Casimir inequalities for a spin-(½, 1) Heisenberg strip with two sites, one triangle and one square per cell

Each cell n ∈ ℤ has spins aₙ and bₙ of lengths ½ and 1 (ħ = 1), and

H = Σₙ [aₙ·bₙ + aₙ·bₙ₊₁ + bₙ·aₙ₊₁ + aₙ·aₙ₊₂].

Bound the ground-state energy per cell, e, in exact rationals by adding angular momenta.

Bounds and percentage ranges are rounded outwards (lower ends down, upper ends up), but a fraction's decimal after ≈ is rounded to the nearest. The gap and percentages come from the printed bounds.

Averaged over n, let x = ⟨aₙ·bₙ⟩, y = ⟨aₙ·bₙ₊₁ + bₙ·aₙ₊₁⟩/2 and z = ⟨aₙ·aₙ₊₂⟩, so that e = x + 2y + z. A block here is two groups of spins, with one coupling inside each and one between them. The pairs in a group of total length A add up to [A(A + 1) − Σs(s + 1)]/2, and groups of lengths A ≥ B have a scalar product in [−B(A + 1), AB]. A block's lowest level, averaged over its images under the lattice's symmetries, is a linear inequality on the means, and a linear program combines these.

Single bonds give x ≥ −1, y ≥ −1 and z ≥ −3/4, so e ≥ −1 − 2 − 3/4 = −15/4 = −3.75.

Blocks of three spins:
- a₂·(b₁ + b₂) ≥ −½×(2 + 1), so x + y ≥ −3/2 (the last optimum had −2).
- With a₁ + a₃ of length 0 or 1, b₂·(a₁ + a₃) + 2 a₁·a₃ is at least 0 − 3/2 = −3/2 or −2 + 1/2 = −3/2, so y + z ≥ −3/4 (was −7/4).
Then e = (x + y) + (y + z) ≥ −3/2 − 3/4 = −9/4 = −2.25. An optimal point is x = −3/4, y = −3/4, z = 0. Such blocks of four, five or six gain nothing in x, y and z alone.

Bring in the uncoupled p = ⟨aₙ·aₙ₊₁⟩, which must cancel in the end:
- a₂·(b₁ + b₂ + b₃) ≥ −½×(3 + 1), so x + 2y ≥ −2 (was −9/4).
- (a₁ + a₂ + b₂ + a₃)² ≥ 3/4 (spin ½ or more) puts its six pairs' sum at or above (3/4 − 3×3/4 − 2)/2, so x + 2y + z + 2p ≥ −7/4.
- With a₁ + a₃ of length 0 or 1, −2 a₂·(a₁ + a₃) + a₁·a₃ is at least 0 − 3/4 = −3/4 or −1 + 1/4 = −3/4, so z − 4p ≥ −3/4.
Then e = (1/3)(x + 2y) + (2/3)(x + 2y + z + 2p) + (1/3)(z − 4p) ≥ −2/3 − 7/6 − 1/4 = −25/12 ≈ −2.0833. An optimal point is x = −3/4, y = −5/8, z = −1/12, p = 1/6.

Bring in the uncoupled q = ⟨bₙ·bₙ₊₁⟩, r = ⟨aₙ·bₙ₊₂ + bₙ·aₙ₊₂⟩/2 and t = ⟨bₙ·bₙ₊₂⟩, which must cancel in the end:
- With b₁ + a₂ + b₂ + a₃ of length 0, 1, 2 or 3, 4 a₁·(b₁ + a₂ + b₂ + a₃) + b₁·a₂ + b₁·b₂ + b₁·a₃ + a₂·b₂ + a₂·a₃ + b₂·a₃ is at least 0 − 11/4 = −11/4, −4 − 7/4 = −23/4, −6 + 1/4 = −23/4 or −8 + 13/4 = −19/4, so 5x + 6y + 4z + 5p + q + r ≥ −23/4.
- With a₁ + a₃ of length 0 or 1, (a₁ + a₃)·(b₁ + b₂) + 3 a₁·a₃ is at least 0 − 9/4 = −9/4 or −3 + 3/4 = −9/4, so x + 2y + 3z + r ≥ −9/4.
- With b₂ + a₃ + b₃ of length ½, 3/2 or 5/2, −5 b₁·(b₂ + a₃ + b₃) + 2 (b₂·a₃ + b₂·b₃ + a₃·b₃) is at least −5/2 − 4 = −13/2, −15/2 − 1 = −17/2 or −25/2 + 4 = −17/2, so 2x + 2y − 3q − 5r − 5t ≥ −17/2.
- With b₁ + b₂ + b₃ of length 0, 1, 2 or 3, 6 a₂·(b₁ + b₂ + b₃) + b₁·b₂ + b₁·b₃ + b₂·b₃ is at least 0 − 3 = −3, −6 − 2 = −8, −9 + 0 = −9 or −12 + 3 = −9, so 6x + 12y + 2q + t ≥ −9.
- With b₂ + a₃ of length ½ or 3/2, −3 b₁·(b₂ + a₃) + 2 b₂·a₃ is at least −3/2 − 2 = −7/2 or −9/2 + 1 = −7/2, so 2y − 3q − 3r ≥ −7/2.
Then e = (32/633)(5x + 6y + 4z + 5p + q + r) + (43/211)(x + 2y + 3z + r) + (43/2532)(2x + 2y − 3q − 5r − 5t) + (215/2532)(6x + 12y + 2q + t) + (26/211)(y + z) + (143/2532)(2y − 3q − 3r) + (40/633)(z − 4p) ≥ −184/633 − 387/844 − 731/5064 − 645/844 − 39/422 − 1001/5064 − 10/211 = −421/211 ≈ −1.9953. An optimal point is x = −507/844, y = −136/211, z = −89/844, p = 34/211, q = 659/844, r = −37/844, t = 164/211.

All two-group blocks of up to six among nine consecutive spins (ordered a₁, b₁, a₂, …), with 13 unknowns, give e ≥ −1.8601 from 12 inequalities, a separate certificate that is not printed. The uncoupled p, q, r and t were picked with hindsight, by trying subsets of the means in this program's certificate.

From above, take products of blocks in which two groups at full length are coupled to their least total spin. The projection theorem gives the moments, and a bond between blocks has their product. Periods of 1, 2, 3 and 4 cells were searched.
- Single spins, repeated every cell: point a₁ up and b₁ down. Then x = −1/2, y = −1/2 and z = 1/4, so e ≤ −5/4 = −1.25.
- Pairs: nothing lower was found.
- Up to four spins, repeated every two cells: couple b₁ + b₂ (spin 2) with a₁ + a₂ (spin 1) to total spin 1, pointing up, so that, for example, ⟨a₁·b₁⟩ = −3/4, ⟨bᶻ₁⟩ = 3/4 and ⟨aᶻ₁⟩ = −1/4. Then x = −3/4, y = (−2×3/4 − 2×3/16)/4 = −15/32 and z = 1/16, so e ≤ −13/8 = −1.625.

Numerically, locally translation-invariant density matrices on 9 spins certify e ≥ −1.7891 (2 s for the best cluster tried), and a matrix-product state of bond dimension 32 certifies e ≤ −1.7845 (0.9 s). The gap between the rational bounds −1.8601 (from all two-group blocks) and −13/8 is 0.235, about 13% of |e| ≈ 1.7845. By the numerical bounds, the rational lower bound's own error is 30 to 33% of that gap.

The matrix-product state has x = −0.709, y = −0.601, z = 0.126, p = 0.202, q = 0.901, r = −0.284 and t = 0.742 (uncertified). Its excess over −421/211 is the sum of each inequality's slack times its multiplier:

inequality | slack | multiplier | product
5x + 6y + 4z + 5p + q + r ≥ −23/4 | 0.730 | 32/633 | 0.037
x + 2y + 3z + r ≥ −9/4 | 0.433 | 43/211 | 0.088
2x + 2y − 3q − 5r − 5t ≥ −17/2 | 0.887 | 43/2532 | 0.015
6x + 12y + 2q + t ≥ −9 | 0.078 | 215/2532 | 0.007
y + z ≥ −3/4 | 0.275 | 26/211 | 0.034
2y − 3q − 3r ≥ −7/2 | 0.447 | 143/2532 | 0.025
z − 4p ≥ −3/4 | 0.068 | 40/633 | 0.004

These products, from the rounded means, add up to 0.210.